Two qubits with Heisenberg exchange, and two modes with transverse and bond coupling

With Pauli matrices X, Y, Z and untruncated oscillators a and b, in units of a's quantum,
H = 0.5(Z₁ + Z₂) + 0.5(X₁X₂ + Y₁Y₂ + Z₁Z₂) + a†a + 1.5b†b + (0.5X₁ + 0.25X₂)(a + a†) + 0.15(X₁X₂ + Y₁Y₂ + Z₁Z₂)(b + b†).
Bound the ground energy E from below, by sums of squares and by constraints on the ground state's moments.

Bounds are rounded outwards (lower ones down, upper ones up). Gaps and percentages come from the printed numbers, unless stated otherwise.

H is real and commutes with Z₁Z₂(−1)^(a†a). A Ritz state with up to 6 quanta gives E ≤ −1.65687919, which is S ≈ 0.157 below the uncoupled level at −1.500. Dropping the squares A†A with A = 0.5X₁ + 0.25X₂ + a and 1.5A†A with A = 0.1(X₁X₂ + Y₁Y₂ + Z₁Z₂) + b leaves −0.3575 + 0.5(Z₁ + Z₂) + 0.28X₁X₂ + 0.53(Y₁Y₂ + Z₁Z₂), so E ≥ −1.6975, a gap of 0.26 S.

Any other squares A†A may be dropped too, if what remains acts on the qubits alone. Letting A combine a, a†, b, b† and qubit operators of the same symmetry gives −1.6583, closing 97% of that gap. Further terms in A, the best pair first, with the runners-up in brackets:
iY₁Z₂a and iY₁Z₂a†: −1.65744, 99% closed (in their place, the pair with iY₁Z₂b would reach about −1.65744 and that with X₁b −1.65745).
Z₁Z₂b and Z₁Z₂b†: −1.656964, 99.8% closed (in their place, the pair with Y₁Y₂b would reach about −1.656986 and that with X₁a −1.657317).

Allowing every A that is linear in the oscillators is the same as minimizing ⟨H⟩ over moments of degree 2 with all ⟨A†A⟩ ≥ 0, and gives −1.6568853. An eigenstate also has ⟨[H, O]⟩ = 0, which that optimum violates. For example, with shares from unrounded bounds:
[H, Z₁b] = −0.15Z₂ + 0.15i(X₁Y₂ − Y₁X₂) − 1.5Z₁b + i(X₁Y₂b − Y₁X₂b) − i(Y₁ab + Y₁a†b) + 0.3i(X₁Y₂b² + X₁Y₂b†b − Y₁X₂b² − Y₁X₂b†b) has the mean −2.6e-4. Imposed alone, it closes under 1% of what is left.
[H, iY₁X₂b] = −0.15(Z₁ − Z₂) − 0.15iX₁Y₂ − Z₁b + Z₂b + X₁X₂b − Y₁Y₂b − 1.5iY₁X₂b − 0.3(Z₁b² + Z₁b†b − Z₂b² − Z₂b†b) − Z₁X₂ab − Z₁X₂a†b has the mean −2.2e-4. Imposed alone, it closes under 1% of what is left.
[H, iX₁Y₂b] = 0.15(Z₁ − Z₂) − 0.15iY₁X₂ + Z₁b − Z₂b + X₁X₂b − Y₁Y₂b − 1.5iX₁Y₂b + 0.3(Z₁b² + Z₁b†b − Z₂b² − Z₂b†b) − 0.5(X₁Z₂ab + X₁Z₂a†b) has the mean 2.1e-4. Imposed alone, it closes under 1% of what is left.
A ground state has ⟨O†[H, O]⟩ ≥ 0 as well, since O cannot lower its energy. The cases that limit the fourth moments are
O = a²: ⟨X₁a†²a + 0.5X₂a†²a + 2a†²a²⟩ ≤ 0.
O = ab: ⟨0.5X₁a†b†b + 0.25X₂a†b†b + 0.15(X₁X₂a†b†a + Y₁Y₂a†b†a + Z₁Z₂a†b†a) + 2.5a†b†ab⟩ ≤ 0.
O = b²: ⟨0.3(X₁X₂b†²b + Y₁Y₂b†²b + Z₁Z₂b†²b) + 3b†²b²⟩ ≤ 0.

In the table O runs over the products whose commutator fits the degree, and ⟨Oᵢ†[H, Oⱼ]⟩ is a positive matrix.
constraints | moments | lower bound | gap/S | time
degree 2: squares | 65 | −1.6568853 | 3.9e-5 | 20 ms
and [H, O] | 65 | −1.6568845 | 3.4e-5 | 20 ms
and O†[H, O] | 65 | −1.6568840 | 3.1e-5 | 50 ms
degree 4: squares alone | 291 | −1.6568852 | 3.8e-5 | 0.2 s
and O†[H, O] for O = a², ab, b² | 291 | −1.65687930 | 7.0e-7 | 0.2 s
and [H, O] | 291 | −1.65687925 | 3.8e-7 | 0.3 s
and O†[H, O] | 291 | −1.65687922* | 1.9e-7 | 0.7 s
*Proved, but the solver was too inaccurate to tell whether these constraints give more.
Squares of degree 4 alone gain nothing beyond numerical accuracy, as their quartic terms cannot cancel. The solver's residuals are bounded with the ground state's ‖aᵏψ‖ ≤ 0.75ᵏ and ‖bᵏψ‖ ≤ 0.3ᵏ, which follow from taking those powers for O. Maximizing ⟨H⟩ under the last row's constraints gives E ≤ −1.6568791 with no trial state.

With ⟨H⟩ held below the Ritz bound, the sixth row encloses these moments of the equal mixture of ground states:
moment | first row's optimum (uncertified) | proved
⟨Z₁⟩ | 0.016 | [0.0165, 0.0166]
⟨Z₂⟩ | −0.028 | [−0.0283, −0.0282]
⟨X₁X₂⟩ | −0.997 | [−0.9973, −0.9972]
⟨Y₁Y₂⟩ | −0.984 | [−0.9841, −0.9840]
⟨Z₁Z₂⟩ | −0.982 | [−0.9823, −0.9822]
⟨X₁a⟩ | −0.090 | [−0.0897, −0.0896]
⟨X₂a⟩ | 0.088 | [0.0878, 0.0879]
⟨X₁X₂b⟩ | −0.296 | [−0.2963, −0.2962]
⟨Y₁Y₂b⟩ | −0.294 | [−0.2941, −0.2940]